Antiferromagnetic spin-1 bosons on the rectangular lattice at filling 1

Each site of the infinite rectangular lattice holds any number of spin-1 bosons, with Cartesian components a, b, c, total number n and total spin S. A site has 2 horizontal bonds and 2 vertical bonds.
H = −Σ_horizontal K_ij − 2 Σ_vertical K_ij + Σ u_i, with K_ij = a_i†a_j + b_i†b_j + c_i†c_j + h.c. and u = 3n(n − 1) + 0.6(S² − 2n).
Bound e, the lowest energy per site at mean density ⟨n⟩ = 1.

Bounds and percentage ranges are rounded outwards (lower ends down, upper ends up). Gaps and other percentages come from the printed numbers.

Anderson's bound writes H as a sum of overlapping cluster Hamiltonians h, each at least its lowest level. A chemical potential handles the density: replacing u by v = u + n shifts e by 1. Each h conserves N = Σ n, so small N can be diagonalized (levels at or near the minimum are rounded down, to certified floors). For the tail of large N, h is bounded by a sum of one-site floors, since ±K_ij ≤ n_i + n_j, and S² ≥ 0 gives u ≥ −4.2n + 3n².
A horizontal bond has h = −K₁₂ + (1/6)(v₁ + v₂). For N = 0…4 the lowest levels are 0, −0.833, −1.3891, −1.334, −0.979. For whole n the floor is 0.5n² − (23/15)n ≥ n − 3.1 on each end, so h ≥ N − 6.2, which is at least −1.2 from N = 5 on.
A vertical bond has 2 times the h of a horizontal bond.
So e ≥ −1 − 1.3891 − 2.7782 ≥ −5.168.

Trial states bound e from above. The best Gutzwiller product of one-site states that was found has probabilities P(0), P(1), … ≈ 0.266, 0.500, 0.204, 0.028, 0.002, <0.001, … with a condensate amplitude of 0.96. From its unrounded amplitudes, on-site energy 1.673 and hopping −5.495 give e ≤ −3.822. Products of clusters of 2 sites, holding 1/2 of the vertical bonds, give −3.859.

In the table, a cluster's bonds first have equal weights within a class, each with its share of its ends. Then each u, n and bond gets its own weight. The chemical potential is optimized for every entry. Sectors up to the listed N are certified one by one, on symmetric states, which hold the lowest level by Perron–Frobenius. Gaps from the reweighted bounds to −3.859 are relative to T = 5.49, the size of the hopping energy in the cluster product.
clusters | sites | N ≤ | states in the largest sector | e ≥ (equal) | e ≥ (reweighted) | gap | seconds
bonds | 2, 2 | 11 | 2184 | −5.168 | −5.168 | 24% | 0.6
pairs of adjacent bonds of one class | 3, 3 | 8 | 6582 | −4.583 | −4.574 | 13% | 2
4-rings | 4 | 10 | 88368 | −4.486 | −4.486 | 11% | 10

At the optimum the 4-site cluster has N = 4, and P(n) ≈ 0.238, 0.540, 0.207, 0.015, <0.001, …, against 0.262, 0.505, 0.204, 0.027, 0.002, <0.001, … in the cluster product. Thus −4.486 ≤ e ≤ −3.859, and the Gutzwiller bound is too high by 0.67% to 13% of T.

With the hopping scaled by s, using reweighted pairs of adjacent bonds of one class:
s | e ≥ | Gutzwiller e ≤
1/4 | −0.576 | −0.200
1/2 | −1.786 | −1.219
3/4 | −3.152 | −2.475
5/4 | −6.023 | −5.214
3/2 | −7.486 | −6.633
2 | −10.438 | −9.520
As e is concave in s, the true hopping energy at s = 1 is at least (−10.438 + 3.859)/1 = −6.579 and at most (−3.859 + 0.576)/0.75 < −4.377.